Is there a gap in a qubit chain with the moves 001 ↔ 100 and 011 ↔ 101?

Each site of an infinite chain has the states |0⟩, |1⟩, and H = Σhᵢ, where hᵢ acts on 3 consecutive sites as P₁ + P₂ + P₃, with orthogonal projectors on
P₁: 2|001⟩ + |100⟩
P₂: |011⟩ − 2|101⟩
P₃: |110⟩
Bound Δ, the infimum of the positive spectrum over all finite defects and domain walls between zero-energy states.

All bounds are rounded outwards (lower ones down, upper ones up). The percentage width comes from the printed bounds, as does the percentage after “at least”, which is rounded down.

The moves conserve the count N(1). Up to period 3, the repeating patterns on which no term acts are 0 and 1.

Upper bounds. H maps a finite defect in such patterns only to other shapes and positions of it, and any positive level among these is at least Δ (z is the Bloch phase per step, tried at ±1). A search of hundreds of defects for low levels gave these examples:
- …111 0 111… only hops, in steps of 1. On it 5H = 10 − 2z − 2z⁻¹. At z = 1 this is 6/5.
- …000 1 000… only hops, in steps of 2. On it 5H = 5 + 2z + 2z⁻¹. At z = −1 this is 1/5.

On 4 sites, h₁+h₂ splits the strings on which it acts into connected classes:
0001 0100 (and 1 more with this spectrum): [[4,2], [2,1]]/5, eigenvalues 0, 1
0011 0101 1001 1100: [[5,−2,2,0], [−2,4,0,0], [2,0,5,2], [0,0,2,6]]/5, characteristic polynomial 125x⁴ − 500x³ + 685x² − 370x + 64, eigenvalues 0.330, 0.733, 1.27, 1.67
0110 1010: [[6,−2], [−2,4]]/5, characteristic polynomial 5x² − 10x + 4, eigenvalues (5 − √5)/5, (5 + √5)/5
0111 1011 1101: [[1,−2,0], [−2,5,−2], [0,−2,9]]/5, characteristic polynomial (x − 1)(25x² − 50x + 1), eigenvalues (5 − 2√6)/5, 1, (5 + 2√6)/5
1110: 1

On 5 sites, h₁+h₂+h₃ has these classes:
00001 00100 10000: [[4,2,0], [2,5,2], [0,2,1]]/5, eigenvalues 0, 3/5, 7/5
00010 01000: [[4,2], [2,1]]/5, eigenvalues 0, 1
00011 00101 01001 01100 10001 10100: [[5,−2,2,0,0,0], [−2,8,0,0,2,0], [2,0,5,2,0,0], [0,0,2,7,0,−2], [0,2,0,0,5,2], [0,0,0,−2,2,5]]/5, characteristic polynomial (5x − 3)(5x − 7)(125x⁴ − 625x³ + 1055x² − 675x + 128), eigenvalues 0.325, 3/5, 0.880, 7/5, …
00110 01010 10010 11000: [[10,−2,2,0], [−2,4,0,0], [2,0,5,2], [0,0,2,6]]/5, characteristic polynomial (5x² − 10x + 4)(25x² − 75x + 42), eigenvalues (5 − √5)/5, (15 − √57)/10, (5 + √5)/5, (15 + √57)/10
00111 01011 01101 10011 10101 11001 11100: [[5,−2,0,2,0,0,0], [−2,5,−2,0,0,0,0], [0,−2,10,0,−2,0,0], [2,0,0,6,−2,2,0], [0,0,−2,−2,8,0,0], [0,0,0,2,0,10,2], [0,0,0,0,0,2,6]]/5, eigenvalues 0.409, 0.753, 1.05, 1.45, …
01110 10110 11010: [[6,−2,0], [−2,10,−2], [0,−2,9]]/5, eigenvalues 1, 8/5, 12/5
01111 10111 11011 11101: [[1,−2,0,0], [−2,5,−2,0], [0,−2,10,−2], [0,0,−2,9]]/5, characteristic polynomial (x − 1)(25x³ − 100x² + 97x − 2), eigenvalues 0.0211, 1, 1.59, 2.39
11110: 1

A short certificate, checked exactly, is M = 0.2{h₁,h₂} + 0.45{h₂,h₃} + 0.35{h₃,h₄} + 0.4{h₁,h₃} + 0.6{h₂,h₄} + {h₁,h₄} + ΣᵢΣ_P aᵢ(P) Pᵢ ≥ 0, where h = ΣP:
projector | a₁, a₂, a₃, a₄ | 1 − Σa
P₁ | 0.15, 0.26, 0.21, 0.24 | 0.14
P₂ | 0.4, 0.45, −0.1, 0.11 | 0.14
P₃ | 0.25, 0.25, 0.35, 0.01 | 0.14
The anticommutators have total weight 1 at each distance up to 3, as in H², and farther terms commute and have products ≥ 0. So the translates of M add up to at most H² − 0.14H, and Δ ≥ 0.14.

Lower bounds. Let εₘ be the least nonzero level of m consecutive terms with open ends. Terms more than 2 apart commute, so their products are ≥ 0, and ‖h‖ ≤ 1. Squaring the block and adding its translates, as Knabe did, then gives Δ ≥ (mεₘ − 2²)/(m − 2), which no length below makes positive. More flexibly, a semidefinite program makes Σᵢⱼhᵢhⱼ/(m − |i − j|) − γΣhᵢ/m + Y⊗1 − 1⊗Y ≥ 0 on the block, where Y acts on the excited states of m − 1 terms, within each class of strings that they connect. Over all translates Y cancels and only distant products are missing, so H² ≥ γH and Δ ≥ γ.
m | largest matrix | εₘ ≥ | in the class of | unknowns in Y | γ | seconds
3 | 7 | 0.0210 | 01111 | 22 | 0.189 | 0.05
4 | 13 | 0.0211 | 011111 | 80 | 0.199999 | 0.07
5 | 24 | 0.0211 | 0111111 | – | not run | 0.02
6 | 46 | 0.0211 | 01111111 | – | not run | 0.03
7 | 86 | 0.0211 | 011111111 | – | not run | 0.05
8 | 166 | 0.0211 | 0111111111 | – | not run | 0.1
9 | 314 | 0.0211 | 01111111111 | – | not run | 0.3

What mattered at m = 4. Each version of that inequality is limited by a worst block state (uncertified), whose products at distance 0, 1, … add up to about the best γ, in units of its energy. With Y = 0 it has 43, 55, 2, <1% of its energy on successive terms, whereas Y forces equal shares.
version | % of its energy in the leading parts of h | products by distance | γ
Y = 0 | P₂: 64, P₃: 36 | 1.000, −1.388, 0.133, ≈0 | none
no products beyond distance 2 | P₁: 100 | 1.000, ≈0, −0.800 | 0.199999
full | P₁: 100 | 1.000, ≈0, −0.800, ≈0 | 0.199999

So 0.199999 ≤ Δ ≤ 1/5, a width of under 0.001% of the upper bound. The level ε₉ ≤ 0.0212, with 44, 54, 2, <1, ≈0, ≈0, ≈0, ≈0, ≈0% of its energy on successive terms, lies at least 89% below Δ: the ends put it inside the bulk gap.